A particle in a wavy disc with the harmonics 1 and 2

A hard wall follows (1.5ρ cos t, ρ sin t), with ρ = 1 + 0.4 cos t − 0.1 cos 2t. Bound the lowest eigenvalue λ of the continuum −∇² inside.

Bounds, including those on the sums u and v, are rounded outwards (lower ones down, upper ones up). Percentages come from the printed bounds.

The area is 1.6275π, so Faber–Krahn gives λ ≥ 3.553. In polar coordinates, these two sums solve −∇²ψ = k²ψ exactly, for k = 1.89 and 1.94:

u = J₀(1.89r) + 0.94 J₁(1.89r) cos θ + 0.4 J₂(1.89r) cos 2θ + 0.63 J₃(1.89r) cos 3θ − 0.81 J₄(1.89r) cos 4θ + 2.2 J₅(1.89r) cos 5θ − 4.5 J₆(1.89r) cos 6θ + 5.4 J₇(1.89r) cos 7θ
v = J₀(1.94r) + 1.1 J₁(1.94r) cos θ + 0.36 J₂(1.94r) cos 2θ + 0.74 J₃(1.94r) cos 3θ − 0.95 J₄(1.94r) cos 4θ + 2.3 J₅(1.94r) cos 5θ − 4.5 J₆(1.94r) cos 6θ + 4.9 J₇(1.94r) cos 7θ

Along the part of the wall that symmetry doesn't repeat, with each term rounded to three decimals and left out if that gives zero:

t | r, θ | u on the wall | v on the wall
0° | 1.950, 0.0° | −0.398 + 0.056 + 0.172 + 0.257 − 0.189 + 0.216 − 0.148 + 0.050 = 0.016 | −0.402 + 0.022 + 0.149 + 0.308 − 0.236 + 0.248 − 0.169 + 0.053 = −0.027
15° | 1.913, 10.1° | −0.393 + 0.082 + 0.166 + 0.218 − 0.137 + 0.127 − 0.066 + 0.015 = 0.012 | −0.400 + 0.053 + 0.144 + 0.262 − 0.171 + 0.147 − 0.075 + 0.016 = −0.024
30° | 1.805, 21.1° | −0.366 + 0.153 + 0.139 + 0.107 − 0.016 − 0.042 + 0.059 − 0.026 = 0.008 | −0.380 + 0.141 + 0.122 + 0.129 − 0.020 − 0.049 + 0.068 − 0.028 = −0.017
45° | 1.635, 33.7° | −0.289 + 0.238 + 0.075 − 0.039 + 0.082 − 0.105 + 0.056 − 0.009 = 0.009 | −0.313 + 0.249 + 0.067 − 0.048 + 0.104 − 0.122 + 0.064 − 0.010 = −0.009
60° | 1.432, 49.1° | −0.145 + 0.271 − 0.027 − 0.135 + 0.074 − 0.025 − 0.012 + 0.007 = 0.008 | −0.176 + 0.300 − 0.024 − 0.167 + 0.095 − 0.030 − 0.014 + 0.007 = −0.009
75° | 1.239, 68.1° | 0.033 + 0.187 − 0.122 − 0.108 − 0.002 + 0.030 − 0.009 − 0.001 = 0.008 | 0.001 + 0.213 − 0.112 − 0.134 − 0.003 + 0.035 − 0.010 − 0.001 = −0.011
90° | 1.100, 90.0° | 0.179 − 0.148 − 0.032 + 0.007 = 0.006 | 0.147 − 0.137 − 0.041 + 0.008 = −0.023
105° | 1.023, 111.9° | 0.262 − 0.203 − 0.098 + 0.068 − 0.001 − 0.012 − 0.003 = 0.013 | 0.232 − 0.237 − 0.091 + 0.085 − 0.001 − 0.015 − 0.003 = −0.030
120° | 0.974, 130.9° | 0.316 − 0.358 − 0.018 + 0.055 + 0.020 + 0.004 − 0.001 − 0.001 = 0.017 | 0.288 − 0.419 − 0.017 + 0.070 + 0.025 + 0.005 − 0.002 − 0.001 = −0.051
135° | 0.914, 146.3° | 0.382 − 0.453 + 0.044 + 0.011 + 0.011 + 0.008 + 0.002 = 0.005 | 0.355 − 0.532 + 0.042 + 0.014 + 0.015 + 0.009 + 0.003 = −0.094
150° | 0.840, 158.9° | 0.462 − 0.499 + 0.075 − 0.020 − 0.001 + 0.001 + 0.001 = 0.019 | 0.438 − 0.588 + 0.071 − 0.025 − 0.002 + 0.002 + 0.001 = −0.103
165° | 0.776, 169.9° | 0.531 − 0.512 + 0.084 − 0.031 − 0.007 − 0.002 = 0.063 | 0.509 − 0.605 + 0.079 − 0.039 − 0.009 − 0.003 − 0.001 = −0.069
180° | 0.750, 180.0° | 0.557 − 0.512 + 0.085 − 0.033 − 0.008 − 0.003 − 0.001 = 0.085 | 0.537 − 0.606 + 0.080 − 0.042 − 0.010 − 0.004 − 0.001 = −0.046

A fine grid with a bound on the second derivative proves u ≥ 0.0047 and v ≤ −0.0084 on the whole wall. As v(0) = 1, a nodal domain of v lies inside, so λ ≤ 1.94² = 3.7636. If u were negative somewhere inside, that nodal domain would have the level 1.89², and so by Faber–Krahn an area of at least 1.618π. For r ≤ 0.15, |Jₘ(x)| ≤ (x/2)ᵐ/m! gives u ≥ J₀(0.2835) − 0.138 > 0. The remaining area 1.605π is too small. So u is positive, and by Barta λ ≥ 1.89² = 3.5721. Linear programs for the coefficients, which must leave a margin for the gaps in the grid, give:

highest order | lower | upper | gap/upper | time
0 | 1.52 | none found | – | 0.1 s
1 | 2.63 | 4.83 | 46% | 0.3 s
2 | 3.26 | 4.16 | 22% | 0.4 s
4 | 3.56 | 3.72 | 4.3% | 0.5 s
7 | 3.602 | 3.670 | 1.9% | 0.7 s
11 | 3.618 | 3.654 | 0.99% | 1.0 s
17 | 3.618 | 3.653 | 0.96% | 1.7 s

The best lower bound, 3.618, beats Faber–Krahn by 1.8%.